Sharing out the kinetic energy in H₅⁴⁺ as a piece of the body-centred cubic lattice

Nuclei 1–5, each of charge 1, are fixed at (0,0,0), (0,0,2), (0,2,2), (1,1,1) and (2,2,2), in units of 4/√3. An electron in ℝ³, at distances r₁, …, r₅ from them, has H = −½Δ − 1/r₁ − … − 1/r₅ in atomic units. How well do fragments of fewer than 5 nuclei bound its ground energy E from below?

Bounds are rounded outwards (lower ones down, upper ones up). Gaps, and the percentages of them closed, come from the printed bounds.

The point group C₂ makes the sites within {1,5} and {2,3} equivalent. The distances are
site | to 1 | to 2 | to 3 | to 4 | to 5
1 | 0 | 4.62 | 6.53 | 4 | 8
2 | 4.62 | 0 | 4.62 | 4 | 6.53
4 | 4 | 4 | 4 | 0 | 4

If H is an average of Hamiltonians with charges on fewer sites, E is at least the average of their ground energies, since H's ground state is a trial state for each of these fragments. If each fragment's weight is shared among its images under C₂, it's enough to match the total charges 2 on {1,5}, 2 on {2,3} and 1 on {4}. Single atoms do best with charge 5 each and the weights 2/5, 2/5 and 1/5, which gives E ≥ −12.5. For more sites, a search with linear programs picks weights, and charges in steps of 0.5. Pairs are certified in spheroidal coordinates, larger fragments by Birman–Schwinger.

With nearest-neighbour pairs:
−½Δ − 4/r₁ ≥ −8, weight 1/6
−½Δ − 4/r₁ − 3/r₄ (sites 4 apart) ≥ −8.751, weight 1/3
−½Δ − 4/r₂ ≥ −8, weight 1/2
The charges add up: (1/6)(4) + (1/3)(4) = 2 on {1,5}; (1/2)(4) = 2 on {2,3}; (1/3)(3) = 1 on {4}. So E ≥ −(1/6)(8) − (1/3)(8.751) − (1/2)(8) ≥ −8.251.

With all pairs:
−½Δ − 2.5/r₁ − 2.5/r₃ (sites 6.53 apart) ≥ −3.508, weight 2/5
−½Δ − 2.5/r₁ − 2.5/r₅ (sites 8 apart) ≥ −3.438, weight 1/5
−½Δ − 2.5/r₂ − 2.5/r₄ (sites 4 apart) ≥ −3.754, weight 2/5
The charges add up: (2/5)(2.5) + (1/5)(5) = 2 on {1,5}; (2/5)(2.5) + (2/5)(2.5) = 2 on {2,3}; (2/5)(2.5) = 1 on {4}. So E ≥ −(2/5)(3.508) − (1/5)(3.438) − (2/5)(3.754) ≥ −3.593.

With triples:
−½Δ − 1.5/r₁ − 1.5/r₂ − 1.5/r₅ (sites 4.62, 8, 6.53 apart) ≥ −1.713, weight 4/9
−½Δ − 1.5/r₁ − 1.5/r₄ − 1.5/r₅ (sites 4, 8, 4 apart) ≥ −1.886, weight 2/9
−½Δ − 2/r₂ − 2/r₃ − 2/r₄ (sites 4.62, 4, 4 apart) ≥ −3.032, weight 1/3
The charges add up: (4/9)(3) + (2/9)(3) = 2 on {1,5}; (4/9)(1.5) + (1/3)(4) = 2 on {2,3}; (2/9)(1.5) + (1/3)(2) = 1 on {4}. So E ≥ −(4/9)(1.713) − (2/9)(1.886) − (1/3)(3.032) ≥ −2.192.

With quadruples:
−½Δ − 1.5/r₁ − 1.5/r₂ − 1.5/r₃ − 1.5/r₄ (sites 4.62, 6.53, 4, 4.62, 4, 4 apart) ≥ −2.299, weight 1/3
−½Δ − 1/r₁ − 1/r₂ − 1/r₃ − 1/r₅ (sites 4.62, 6.53, 8, 4.62, 6.53, 4.62 apart) ≥ −1.141, weight 1/4
−½Δ − 1/r₁ − 1/r₂ − 1/r₄ − 1/r₅ (sites 4.62, 4, 8, 4, 6.53, 4 apart) ≥ −1.282, weight 1/4
−½Δ − 1.5/r₁ − 1.5/r₂ − 1.5/r₄ − 1.5/r₅ ≥ −2.284, weight 1/6
The charges add up: (1/3)(1.5) + (1/4)(2) + (1/4)(2) + (1/6)(3) = 2 on {1,5}; (1/3)(3) + (1/4)(2) + (1/4)(1) + (1/6)(1.5) = 2 on {2,3}; (1/3)(1.5) + (1/4)(1) + (1/6)(1.5) = 1 on {4}. So E ≥ −(1/3)(2.299) − (1/4)(1.141) − (1/4)(1.282) − (1/6)(2.284) ≥ −1.753.

All 5 nuclei together, with 11 Sturmian shells each, give −1.545 ≤ E ≤ −1.530 in 2.0 s. Gaps are measured from −1.530.
fragments | site sets tried | lower | gap/(−E) | previous gap closed | added time
atoms | 3 | −12.5 | 717% | – | –
nearest-neighbour pairs | 2 | −8.251 | 439% | 39% | 0.2 s
all pairs | 6 | −3.593 | 135% | 69% | 0.2 s
triples | 6 | −2.192 | 43% | 68% | 8.3 s
quadruples | 3 | −1.753 | 15% | 66% | 14 s

By weight, the chosen pairs are 5.81 apart, against 5.09 over all 10 pairs. Searching again without one pair and its equivalents takes −3.593 to −3.639 for {2,4}, −3.611 for {1,3} and −3.607 for {1,5}. The pair bound lets each fragment choose its own state, with these uncertified moments:
state | ⟨−½Δ⟩ | ⟨1/r⟩ at 1,5 | ⟨1/r⟩ at 2,3 | ⟨1/r⟩ at 4
{1,3}, charges 2.5, 2.5 | 3.12 | 1.33 | 1.33 | –
{1,5}, charges 2.5, 2.5 | 3.12 | 1.31 | – | –
{2,4}, charges 2.5, 2.5 | 3.10 | – | 1.37 | 1.37
all 5 | 0.42 | 0.252 | 0.316 | 0.825
On average they pay 3.11 of kinetic energy for 6.70 of attraction, where the real state pays 0.42 for 2.0.

The nuclei repel by at least 2.080, so the −2.192 from triples, unlike the atoms' bound, puts this geometry above −0.5, the energy of hydrogen and 4 distant bare nuclei.